An infinite buckled honeycomb sheet of GaAs, with a cell of 7.4 bohr and model ions

The sheet has two axes of 7.4 bohr at 120°, and each cell holds Ga at (1/3, 2/3, 0.7) and As at (2/3, 1/3, −0.7), given as two fractions of those axes and a height z in bohr. The atoms are clamped model ions, with Z = 3, r_c = 1 for Ga, and Z = 5, r_c = 0.9 for As. They repel as point charges, and attract an electron by −Z[erf(2r/r_c + 2) + erf(2r/r_c − 2)]/2r. Electrons, N = 8 per cell, move in all of three-dimensional space with kinetic energy p²/2 and repulsion 1/r (atomic units). Bound the ground-state energy per cell, e, in the limit of large periodic supercells. Then do the same for a second geometry (checkerboard sheet), with N = 8. That sheet has two perpendicular axes of 6.5 bohr, and each cell holds Ga at (0, 0, 0) and As at (1/2, 1/2, 0), given as two fractions of those axes and a height z in bohr.

Bounds are rounded outwards (lower ones down, upper ones up). Gaps, percentages and bounds on energy differences come from the printed numbers.

From below. Replace the repulsion by erf(r/s)/r with s = 1.8, which is smaller and has a positive Fourier transform. Its energy then lies above its tangent at any reference charge (Onsager). Neutralize each ion by Gaussian clouds ∝ exp(−r²/w²), with the charges Ga 3 (w = 2.3); As 5 (w = 1.8). The electrons become independent, and a cloud of charge q adds q erf(r/√(w² + s²))/r to its ion's potential, which makes it short-ranged:

r | 0.5 | 1 | 2 | 3 | 5
Ga | 0.68 | −0.38 | −0.50 | −0.15 | −0.0093
As | 1.1 | −1.0 | −0.67 | −0.16 | −0.0055

The constants per cell are −N/(s√π) = −2.508 for the electrons' self-energy, −5.890 for the clouds', and 0.667 from the leftover repulsions Σqq′ erfc(d/√(w² + w′² + s²))/d between sites at distance d. They come from these pairs, at unrounded d:

pair | d | number per cell | energy
Ga–As | 4.496 | 3 | 0.639
Ga–Ga | 7.400 | 3 | 0.018
As–As | 7.400 | 3 | 0.008
Ga–As | 8.659 | 3 | 0.002
others | – | – | 2×10⁻⁵

Neumann walls can only lower the levels, so cut space at a centred slab of thickness 13. Outside it the potential exceeds −0.0027, so nothing there lies below the Fermi level, −0.136. Each screened ion's potential is negative from the walls on, so adding its mirror images lowers the potential inside and makes it periodic. Those bands are certified with 1612 cosine and plane waves, where a Schur complement for the others costs 0.0021, and on 100 k-points, where concavity in k costs 0.013. With both allowances they sum to at least −2.461, and the occupied ones, with all but the farthest waves' part of that complement, are:

band | near k = 0 | sampled range | electrons | energy
1 | −0.581 | −0.581 to −0.537 | 2 | −1.106
2 | −0.217 | −0.346 to −0.217 | 2 | −0.618
3 | −0.156 | −0.248 to −0.156 | 2 | −0.409
4 | −0.156 | −0.174 to −0.136 | 2 | −0.314
The energies total −2.447. Concavity, the farthest waves and rounding take off another 0.014.

From above. Take Bloch orbitals that vanish on the walls (1503 waves, periodic parts frozen around each of 25 k-points). Confining the electric field to the slab can only raise its energy (Thomson), which bounds the electrostatics by an Ewald sum over mirror images, whose cores only repel. The freezing damps exchange at separation r by no more than a factor 1 − (r/17)², and what lies beyond is negative and dropped.

trial state | kinetic | ions and Hartree ≤ | exchange ≤ | e ≤ | time
unpolarized | 2.922 | −9.063 | −2.012 | −8.15 | 5 s

The lower bound depends on the clouds as follows, each with its own s. The sums list the three constants in the order above, and gaps are relative to the trial state's exchange energy.

clouds | s | constants + bands | e ≥ | gap to −8.15, over 2.012 | time
points (w = 0) | 2.5 | −1.805 − 7.673 + 0.110 − 1.808 | −11.18 | 151% | 6 s
Ga 3 (w = 2.3); As 5 (w = 1.8) | 1.8 | −2.508 − 5.890 + 0.667 − 2.461 | −10.20 | 102% | 7 s

At fixed clouds, s trades two losses, measured here in the best trial state: the dropped repulsion erfc(r/s)/r, mirror images included, and the energy of the density's fluctuations about its mean.

s | dropped repulsion | fluctuations | constants + bands | e ≥
0.81 | 0.181 | 3.72 | −5.572 − 6.795 + 0.367 − 0.543 | −12.55
1.3 | 0.476 | 1.80 | −3.472 − 6.384 + 0.481 − 1.150 | −10.53
1.8 | 0.918 | 1.03 | −2.508 − 5.890 + 0.667 − 2.461 | −10.20
2.2 | 1.36 | 0.708 | −2.052 − 5.485 + 0.873 − 3.740 | −10.41
2.7 | 2.00 | 0.479 | −1.672 − 5.002 + 1.209 − 5.495 | −10.96

The walls can also be moved in. The spreads are the electrons' uncertified rms z.

slab | potential outside ≥ | e ≥ (Neumann) | spread | e ≤ (Dirichlet) | spread
8 | −0.12 | −10.30 | 1.55 | −8.00 | 1.41
11 | −0.014 | −10.20 | 1.52 | −8.14 | 1.55
13 | −0.0027 | −10.20 | 1.51 | −8.15 | 1.59

So −10.20 ≤ e ≤ −8.15, a gap of 0.256 per electron. Per cell it is 102% of the trial exchange energy and 25% of the upper bound's size. Narrowing the slab to 8 costs 0.10 below and 0.15 above. At s = 1.8 the two losses make up 44.8% and 50.2% of the gap, and the band sum's allowances 0.7%, which leaves 4.3% for the rest.

The second sheet. With s = 1.7 and the clouds Ga 3 (w = 2.3); As 5 (w = 1.8), the pair terms include 0.710 from 4 Ga–As at 4.596, 0.034 from 2 Ga–Ga at 6.500 and 0.021 from 2 As–As at 6.500. In a slab of 11, the floor outside is −0.0052 and the bands fill to −0.0969:

band | parity | near k = 0 | sampled range | electrons | energy
1 | even in z | −0.579 | −0.579 to −0.483 | 2 | −1.065
2 | even in z | −0.168 | −0.369 to −0.168 | 2 | −0.610
3 | even in z | −0.147 | −0.282 to −0.096 | 1.84 | −0.344
4 | even in z | −0.076 | −0.213 to 0.040 | 0.48 | −0.071
5 | odd in z | −0.181 | −0.181 to −0.070 | 1.68 | −0.228
The energies total −2.318. Concavity, the farthest waves and rounding take off another 0.019.

trial state | kinetic | ions and Hartree ≤ | exchange ≤ | e ≤ | time
unpolarized | 2.997 | −9.076 | −2.015 | −8.09 | 3 s

clouds | s | constants + bands | e ≥ | gap to −8.09, over 2.015 | time
points (w = 0) | 2.4 | −1.881 − 7.993 + 0.090 − 1.474 | −11.26 | 157% | 0.6 s
Ga 3 (w = 2.3); As 5 (w = 1.8) | 1.7 | −2.655 − 5.991 + 0.766 − 2.337 | −10.22 | 106% | 0.7 s

s | dropped repulsion | fluctuations | constants + bands | e ≥
0.77 | 0.170 | 3.99 | −5.862 − 6.823 + 0.431 − 0.557 | −12.82
1.2 | 0.426 | 2.05 | −3.761 − 6.476 + 0.547 − 1.072 | −10.77
1.7 | 0.879 | 1.14 | −2.655 − 5.991 + 0.766 − 2.337 | −10.22
2.1 | 1.35 | 0.782 | −2.149 − 5.586 + 1.016 − 3.678 | −10.40
2.5 | 1.92 | 0.566 | −1.805 − 5.191 + 1.339 − 5.185 | −10.85

slab | potential outside ≥ | e ≥ (Neumann) | spread | e ≤ (Dirichlet) | spread
7 | −0.14 | −10.37 | some at the floor | −7.87 | 1.23
9 | −0.030 | −10.24 | 1.43 | −8.05 | 1.39
11 | −0.0052 | −10.22 | 1.42 | −8.09 | 1.45

So −10.22 ≤ e ≤ −8.09, a gap of 0.266 per electron. Per formula unit, the second energy minus the first lies between −2.07 and 2.11, though the upper bounds alone differ by 0.06.